Temple's bound by hand for the lowest S level of charges −3, −2, +12 with masses 1, 2, ∞

Particles 1, 2 and 3 have charges −3, −2, +12 and masses 1, 2, ∞, and move in continuous space. With ħ = 1,
H = p₁²/2 + p₂²/4 − 36/r₁ − 24/r₂ + 6/r₁₂,
where r₁ and r₂ are measured from particle 3.
The S sector has L = 0 and even parity. Its continuum starts at E∞ = −648, the 1s energy of the pair (1, 3). Enclose its lowest level E₁ with a single exponential, relative to the binding energy B = E∞ − E₁.

Bounds are rounded outwards (lower ones down, upper ones up). Gaps and the final percentages come from the printed numbers.

The next level. Removing the positive term 6/r₁₂ lowers the first levels to −1224 (1s1s) and −792 (1s2s), so, rounding down, E₂ ≥ −792. With no level in between, (H − E₁)(H + 792) ≥ 0, which is Temple's E₁ ≥ ⟨H⟩ − σ²/(−792 − ⟨H⟩) for a state with ⟨H⟩ < −792 and variance σ².

An uncorrelated function. Take φ = exp(−35r₁ − 47r₂), with θᵢ the angle at particle i:
Hφ/φ = −1164.75 − 1/r₁ − 0.5/r₂ + 6/r₁₂.
Here ⟨1/r₁⟩ = 35, ⟨1/r₂⟩ = 47 and ⟨1/r₁₂⟩ ≈ 24.969, so ⟨H⟩ ≈ −1164.750 − 35.000 − 23.500 + 149.814 = −1073.436, which rounds up to −1073.43. Also ⟨1/r₁₂²⟩ ≈ 1068.6, ⟨1/r₁²⟩ = 2450, ⟨1/(r₁r₁₂)⟩ ≈ 1104.6, ⟨1/r₂²⟩ = 4418 and ⟨1/(r₂r₁₂)⟩ ≈ 1345.3. The covariances of 1/r₁, 1/r₂ and 1/r₁₂ are
[1230, 0, 231; 0, 2210, 172; 231, 172, 445].
Weighted by the coefficients in Hφ/φ, the diagonal gives 1230 + 553 + 16020 and the cross terms −3804, so σ² ≈ 14000. Subtracting 14000/281.43 gives −1123.2 ≤ E₁ ≤ −1073.43.

A correlated function. Take φ = exp(−36r₁ − 48r₂ + 2.85r₁₂):
Hφ/φ ≈ −1230.092 + 1.725/r₁₂ + 102.6 cos θ₁ + 68.4 cos θ₂.
Here ⟨1/r₁₂⟩ ≈ 23.50, ⟨cos θ₁⟩ ≈ 0.7319 and ⟨cos θ₂⟩ ≈ 0.5490, so ⟨H⟩ ≈ −1230.092 + 40.538 + 75.093 + 37.552 = −1076.909, which rounds up to −1076.90. The covariances of 1/r₁₂, cos θ₁ and cos θ₂ are
[385, −2.33, −1.75; −2.33, 0.140, −0.0485; −1.75, −0.0485, 0.229].
Weighted by the coefficients in Hφ/φ, the diagonal gives 1146 + 1474 + 1071 and the cross terms −1918, so σ² ≈ 1773. Subtracting 1773/284.9 gives −1083.13 ≤ E₁ ≤ −1076.90.

For scale, a separate calculation with 91 Hylleraas terms gives −1077.9938 ≤ E₁ ≤ −1077.9925, whose upper end gives B ≈ 430. These are several choices of exp(−αr₁ − βr₂ + γr₁₂), some tuned on a coarse grid:
choice | α, β, γ | E₁ ≤ | σ² | E₁ ≥ | gap/B
hydrogenic | 36, 48, 0 | −1070.34 | 16850 | −1130.9 | 0.14
tuned for ⟨H⟩ at γ = 0 | 33.5, 45.5, 0 | −1075.27 | 16270 | −1132.8 | 0.13
tuned for Temple at γ = 0 | 35, 47, 0 | −1073.43 | 14000 | −1123.2 | 0.12
tuned for ⟨H⟩ | 35, 46.5, 2.15 | −1077.41 | 3210 | −1088.66 | 0.026
tuned for Temple | 36, 48, 2.85 | −1076.90 | 1773 | −1083.13 | 0.014
exact cusps | 36, 48, 4 | −1076.05 | 3610 | −1088.76 | 0.030

One more term, ψ = (1 + t f) exp(−36r₁ − 48r₂ + 2.85r₁₂), with t chosen for the lower bound:
f | t | E₁ ≤ | σ² | E₁ ≥ | gap/B
r₁₂² | −5.5 | −1076.47 | 1648 | −1082.27 | 0.013
r₁r₂ cos θ₃ | 21 | −1077.30 | 1033 | −1080.93 | 0.0084
r₂² | 17 | −1077.20 | 1600 | −1082.82 | 0.013
The table leaves out f = r₁₂, (r₁ − r₂)², r₁r₂, r₁, r₂ and (r₁₂ − r₂), each of which removes under 3% of the lower bound's error. For f = r₁r₂ cos θ₃, in Lehmann's form, E₁ ≥ −792 + ‖(H + 792)ψ‖²/⟨ψ|H + 792|ψ⟩ ≈ −792 − (82945 − 60.329t + 1.1239t²)/(284.91 − 0.0023056t − 0.0010127t²), which at t = 21 is at least −1080.93.

Measured from −1077.9925, that function's upper bound is 0.16% of B higher and its lower bound 0.68% lower, against 34% without repulsion.